The 4fπ level of NHe⁸⁺ at R = 5 bohr

An electron in ℝ³ has H = −½Δ − 7/r_A − 2/r_B in atomic units, with A and B fixed 5 apart. In ξ = (r_A+r_B)/5 and η = (r_B−r_A)/5, 4fπ has axial angular momentum m = 1, no node in ξ and 2 nodes in η. We enclose the 4fπ eigenvalue E.

Bounds are rounded outwards (lower ones down, upper ones up). Gaps and percentages come from the printed numbers, unless stated otherwise.

At R = 0 the level is the 4f state of charge 9, at −81/32. 2pπ, 3dπ and 4fπ never cross, so at large R they end at −49/8 (n = 2 on A), −49/18 (n = 3 on A) and −49/32 (n = 4 on A), 4fπ with parabolic numbers n₁ = 0, n₂ = 2. The multipole series −49/32 − 2/R − 24/(7R²) − 144/(49R³) estimates −2.092, without proof.

With E = −(2/25)p², 2r_Ar_B(H−E) splits into
X = −∂(ξ²−1)∂ + 1/(ξ²−1) + p²(ξ²−1) − 45ξ on ξ > 1 and Y = −∂(1−η²)∂ + 1/(1−η²) + p²(1−η²) − 25η on |η| < 1.
Let α be X's lowest eigenvalue, and β Y's third. Both grow with p, and they cancel at the p of 4fπ. So any p and λ with α ≥ λ ≥ −β prove E ≥ −(2/25)p², and the reverse inequalities prove the reverse.

For a lower bound take p = 5.15 and λ = −32.05, and put ν = 45/2p = 450/103 and x = 10.3(ξ−1). Expand in Laguerre functions, f = √x e^(−x/2) Σ cₖLₖ⁽¹⁾(x), whose squared norms go as the binomials C(k+1,1). X is the diagonal 20.6(k+1) − ν(ν−1) − 45, plus D†D with D = x d/dx + x/2 − 347/103, minus 5.15/(x+20.6). D†D is a sum of squares that link neighbouring k. The last term is −1/4 plus more squares, since f²x/(x+20.6) is the minimum of (f−d)² + xd²/20.6 over a second series d with coefficients dₖ. Dropping the squares that reach k ≥ 3 can only lower X + 32.05. It leaves a diagonal tail ≥ 54.4 and this form, exact in the proof and rounded here:
−7.319c₀² + 26.56c₁² + 101.6c₂² + (2.869c₀ + 2c₁)² + 2(1.869c₁ + 3c₂)² + 0.25(c₀ − d₀)² + 0.5(c₁ − d₁)² + 0.75(c₂ − d₂)² + 0.02427(d₀ − d₁)² + 0.07282(d₁ − d₂)².
Gaussian elimination, here and below on the exact form, gives the pivots 0.274 (d₀), 0.934 (c₀), 0.594 (d₁), 2.59 (c₁), 0.813 (d₂), 71.4 (c₂). Each negative one counts an eigenvalue under λ, and with no negative pivot, α ≥ −32.05.

On series Σ (2l+1)uₗPₗ⁽¹⁾(η) of associated Legendre functions, Y − 32.05 has the form Σ C(l+1,2)[(2l+1)(l²+l−57.05)uₗ² + 25(l+2)(uₗ−uₗ₊₁)² + 26.5225(l+2)(l+3)(uₗ−uₗ₊₂)²/(2l+3)]. Dropping the squares that reach l ≥ 11 leaves a tail ≥ 74.95 and this symmetric 10×10 band matrix:
l | diagonal | to l+1 | to l+2 | pivot
1 | −26.50 | −75 | −63.65 | −26.5
2 | −163.4 | −300 | −227.3 | 48.9
3 | −248.0 | −750 | −530.5 | −389
4 | 155.5 | −1500 | −1013 | 3494
5 | 1906 | −2625 | −1714 | 2607
6 | 6402 | −4200 | −2673 | 3629
7 | 15704 | −6300 | −3932 | 5076
8 | 32651 | −9000 | −5528 | 8434
9 | 53479 | −12375 | – | 15232
10 | 79060 | – | – | 38661
With 2 negative pivots, β ≥ 32.05 and E ≥ −(2/25)(5.15)² ≥ −2.122.

For an upper bound keep every square, but set the coefficients with k ≥ 3 or l ≥ 11 to zero, which can only raise α and β. At p = 5.13, λ = −32 and ν = 250/57, X + 32 gives
−7.581c₀² + 25.88c₁² + 100.4c₂² + (2.886c₀ + 2c₁)² + 2(1.886c₁ + 3c₂)² + 3(0.8860c₂)² + 0.25(c₀ − d₀)² + 0.5(c₁ − d₁)² + 0.75(c₂ − d₂)² + 0.02437(d₀ − d₁)² + 0.07310(d₁ − d₂)² + 0.1462d₂²,
which is about −0.31 at (d₀, c₀, d₁, c₁, d₂, c₂) = (3, 5, 0, −1, 0, 0), so α < −32. Y − 32 gives Σ C(l+1,2)[(2l+1)(l²+l−57)uₗ² + 25(l+2)(uₗ−uₗ₊₁)² + 26.3169(l+2)(l+3)(uₗ−uₗ₊₂)²/(2l+3)]:
l | diagonal | to l+1 | to l+2 | pivot
1 | −26.84 | −75 | −63.16 | −26.8
2 | −164.4 | −300 | −225.6 | 45.2
3 | −250.5 | −750 | −526.3 | −440
4 | 150.4 | −1500 | −1005 | 3274
5 | 1897 | −2625 | −1700 | 2521
6 | 6388 | −4200 | −2653 | 3433
7 | 15682 | −6300 | −3901 | 4248
8 | 32618 | −9000 | −5485 | 2638
9 | 60935 | −12375 | – | −79555
10 | 105392 | – | – | 127834
With 3 negative pivots, β < 32 and E < −2.105.

Keeping N Laguerre and L Legendre terms, and tuning p, gives these bounds on E. The spreads are the distances between the two bounds on α, and on β, at the true p.
N | L | α spread | β spread | lower | upper | gap/(−E) | time
0 | 0 | – | – | −17.5 | none | – | 7 ms
2 | 4 | 0.2 | 23 | −5.05 | −1.87 | 150% | 9 ms
2 | 6 | 0.2 | 5 | −2.32 | −2.04 | 13% | 8 ms
2 | 8 | 0.2 | 1 | −2.182 | −2.110 | 3.4% | 8 ms
3 | 10 | 0.0005 | 0.02 | −2.1183 | −2.1170 | 0.061% | 8 ms
3 | 12 | 0.0005 | 0.0002 | −2.117221 | −2.117183 | 0.0018% | 9 ms
4 | 14 | 2×10⁻⁸ | 5×10⁻⁷ | −2.117189234 | −2.117189202 | 1.5×10⁻⁶% | 8 ms
The first row, with no squares, solves 4p + 22.5/p − 506.25/p² = 58.25. With long cuts but one whole group of squares omitted, the bound is −6.35 without p²(1−η²) (200% too low), −4.06 without 25(1−η) (92% too low), −2.48 without D†D (17% too low) and −2.1189 without the differences of the dₖ (0.081% too low). The estimate −2.092 was 1.2% too high.

Uncertified, the eigenfunctions of X and Y for 4fπ have ⟨ξ⟩ = 1.264, ⟨ξ²⟩ = 1.632, ⟨η⟩ = 0.072 and ⟨η²⟩ = 0.253. So ⟨1/r_A⟩ = (2/5)(1.264 + 0.072)/(1.632 − 0.253) = 0.388, ⟨1/r_B⟩ = (2/5)(1.264 − 0.072)/(1.632 − 0.253) = 0.346. Their unrounded values give ⟨−½Δ⟩ = 1.29 and, by the virial theorem, dE/dR = 0.17.

Going through the united atom's n = 4 shell, cuts that reach a gap of 0.01% before rounding give:
level | ξ, η nodes | p | N | L | E
4sσ | 3, 0 | 4.7 | 5 | 9 | [−1.7967, −1.7965]
4pσ | 2, 1 | 4.8 | 5 | 11 | [−1.8581, −1.8580]
4pπ | 2, 0 | 4.8 | 4 | 9 | [−1.8234, −1.8232]
4dσ | 1, 2 | 5.0 | 4 | 12 | [−1.9813, −1.9811]
4dπ | 1, 1 | 4.9 | 4 | 10 | [−1.9057, −1.9055]
4dδ | 1, 0 | 4.8 | 4 | 9 | [−1.8577, −1.8575]
4fσ | 0, 3 | 6.4 | 3 | 13 | [−3.2569, −3.2567]
4fπ | 0, 2 | 5.1 | 3 | 11 | [−2.1174, −2.1171]
4fδ | 0, 1 | 5.0 | 3 | 10 | [−1.9719, −1.9718]
4fφ | 0, 0 | 4.9 | 3 | 8 | [−1.9021, −1.9018]
This proves 4fσ < 4fπ < 4dσ < 4fδ < 4dπ < 4fφ < 4pσ < 4dδ < 4pπ < 4sσ.